A Jastrow factor for the transverse-field Ising model on an infinite chain

Each site has a spin ½ with Pauli matrices X, Y, Z, and a string is a product of these. H is the sum of h over all shifts of the site numbers. Enclose the ground-state energy per site, e₀, for
  (a) h = 3Z₁Z₂ − 2X₁
  (b) h = 2Z₁Z₂ − 5X₁

Bounds are rounded outwards (lower ones down, upper ones up). Percentages come from the rounded numbers as printed.

(a) Call a bond broken if its ZZ term is positive, and let ψ be the product of a factor x for each broken bond. No off-diagonal element of H is positive, so the least value of Hψ/ψ is a lower bound (Barta). Flipping a spin multiplies ψ by x for each of its bonds that breaks, and by 1/x for each that heals. Divide the size of each ZZ coupling into shares for its first and second site. Then Hψ/ψ is a sum over sites of a field term, the coefficient of X times those factors, and a bond term, the shares of the broken bonds minus those of the others. Each site can be minimized separately. Take
bond | x | shares of its two sites
1–2 | 3/5 | 3/2, 3/2
Each line names a site's bonds, up to shifts, and gives its field term plus its bond term for every pattern, in binary order with 1 for broken (00, 01, 10, 11 for two bonds):
  site 1 (1–2, 1–2), x = (3/5, 3/5), shares (3/2, 3/2): −18/25 − 3, −2, −2, −50/9 + 3; least −93/25
So e₀ ≥ −93/25 = −3.72.

For an upper bound, take these blocks side by side (unnormalized, with Z = 1 on ↑), repeated every two sites:
  |↑⟩ + 6|↓⟩ on site 1, with ⟨X₁⟩ = 12/37, ⟨Z₁⟩ = −35/37
  6|↑⟩ + |↓⟩ on site 2, with ⟨X₂⟩ = 12/37, ⟨Z₂⟩ = 35/37
A term's mean is the product of its parts' means in the blocks. The terms of h and of its shift by 1 give e₀ ≤ [3·(−35/37)·(35/37) − 2·(12/37) + 3·(35/37)·(−35/37) − 2·(12/37)]/2 = −4563/1369 ≤ −3.3330.

Hence −3.72 ≤ e₀ ≤ −3.3330, a gap of 12% of the trial energy's depth below the spectrum's mean (at 0). A ring of 12 sites gives −3.344 (uncertified).

(b) Take
bond | x | shares of its two sites
1–2 | 4/5 | 1, 1
The site terms are
  site 1 (1–2, 1–2), x = (4/5, 4/5), shares (1, 1): −16/5 − 2, −5, −5, −125/16 + 2; least −93/16
So e₀ ≥ −93/16 = −5.8125.

For an upper bound, start from the state with X₁ = X₂ = 1, repeated every two sites. With c = cos θ and s = sin θ, U = exp(iθG/2) has U†PU = cP + i·sPG if P anticommutes with G. Apply U, with all its repeats, in turn for
  G = Z₁Y₂, c₁ = 40/41, s₁ = −9/41
  G = Y₂Z₃, c₂ = 40/41, s₂ = −9/41
Only products of the fixed strings have nonzero means in the starting state, so ⟨Z₁Z₂⟩ = s₁c₂ = −360/1681, ⟨X₁⟩ = ⟨X₂⟩ = c₁c₂ = 1600/1681, ⟨Z₂Z₃⟩ = c₁s₂ = −360/1681. The terms of h and of its shift by 1 give e₀ ≤ [2·(−360/1681) − 5·(1600/1681) + 2·(−360/1681) − 5·(1600/1681)]/2 = −8720/1681 ≤ −5.1873.

Hence −5.8125 ≤ e₀ ≤ −5.1873, a gap of 12% of the trial energy's depth below the spectrum's mean (at 0). A ring of 12 sites gives −5.202.